Anticommutation bounds for the Γ model on a 13-site fragment of the honeycomb lattice

With Pauli matrices X, Y, Z on 13 sites, H is the sum of
−YᵢZⱼ − ZᵢYⱼ on i–j = 3–6, 5–8, 7–10, 9–12
−XᵢZⱼ − ZᵢXⱼ on i–j = 3–4, 7–8, 9–10, 11–13
−XᵢYⱼ − YᵢXⱼ on i–j = 1–3, 2–5, 4–7, 6–9, 8–11
Bound its lowest eigenvalue E₀.

Bounds, including those on the stars' eigenvalues, are rounded outwards (lower ones down, upper ones up). Percentages come from the printed bounds.

The 26 terms alone give E₀ ≥ −26×1 = −26. If strings P anticommute in pairs, (Σ cP)² = Σ c². Split H into such groups, and add up their minima:
  −Y₃Z₆ − Z₃X₄ − Y₁X₃ ≥ −√3
  −Z₃Y₆ − X₃Z₄ − X₁Y₃ ≥ −√3
  −Y₅Z₈ − Y₂X₅ ≥ −√2
  −Z₅Y₈ − X₂Y₅ ≥ −√2
  −Y₇Z₁₀ − Z₇X₈ − Y₄X₇ ≥ −√3
  −Z₇Y₁₀ − X₇Z₈ − X₄Y₇ ≥ −√3
  −Y₉Z₁₂ − Z₉X₁₀ − Y₆X₉ ≥ −√3
  −Z₉Y₁₂ − X₉Z₁₀ − X₆Y₉ ≥ −√3
  −X₁₁Z₁₃ − X₈Y₁₁ ≥ −√2
  −Z₁₁X₁₃ − Y₈X₁₁ ≥ −√2
So E₀ ≥ −6×√3 − 4×√2 ≥ −16.050.

Or split H into stars, each with half of each of one site's bonds. Their lowest eigenvalues are at least −1 for {1,2,12,13}, −1.708 for {3,7,8,9} and −1.367 for {4,5,6,10,11}, so E₀ ≥ −17.667.

From above, take a stabilizer state with Z₇Y₁₀ = Y₉Z₁₂ = Z₇X₈ = X₁₁Z₁₃ = Z₁₁X₁₃ = X₁Y₃ = Y₁X₃ = X₂Y₅ = Y₂X₅ = X₆Y₉ = +1. The other 16 terms average 0, as each anticommutes with one of these (Y₃Z₆ with Y₁X₃, Z₃Y₆ with X₁Y₃, Y₅Z₈ with Z₇X₈, Z₅Y₈ with Z₇X₈, Y₇Z₁₀ with Z₇X₈, Z₉Y₁₂ with X₆Y₉, X₃Z₄ with X₁Y₃, Z₃X₄ with X₁Y₃, …). So E₀ ≤ −10×1 = −10.

A Lanczos vector on 8192 states certifies E₀ ≤ −14.82558. Relative to that upper bound, the groups are 8.3% off, the stars 19% and the stabilizer state 33%. A moment bound minimizes ⟨H⟩ requiring only ⟨O†O⟩ ≥ 0, for O in the span of 1 and:
  the 39 single Paulis (234 moments after symmetry): no gain over −26
  the 26 terms, knowing only which anticommute (Lovász): E₀ ≥ −15.990, 7.9% off
  the terms, with their true products (300 moments): E₀ ≥ −15.990, 7.9% off
  + all strings on a site or bond (1515 moments, 1 s): E₀ ≥ −15.409, 3.9% off
  + products of touching terms (2819 moments, 7 s): E₀ ≥ −15.047, 1.5% off

Uncertified means of each type of term:
term | Lovász | last relaxation | a ground state
YZ | 0.595 | 0.571 | 0.566
ZY | 0.595 | 0.530 | 0.515
XZ | 0.611 | 0.597 | 0.583
ZX | 0.611 | 0.560 | 0.544
XY | 0.634 | 0.603 | 0.605
YX | 0.634 | 0.600 | 0.594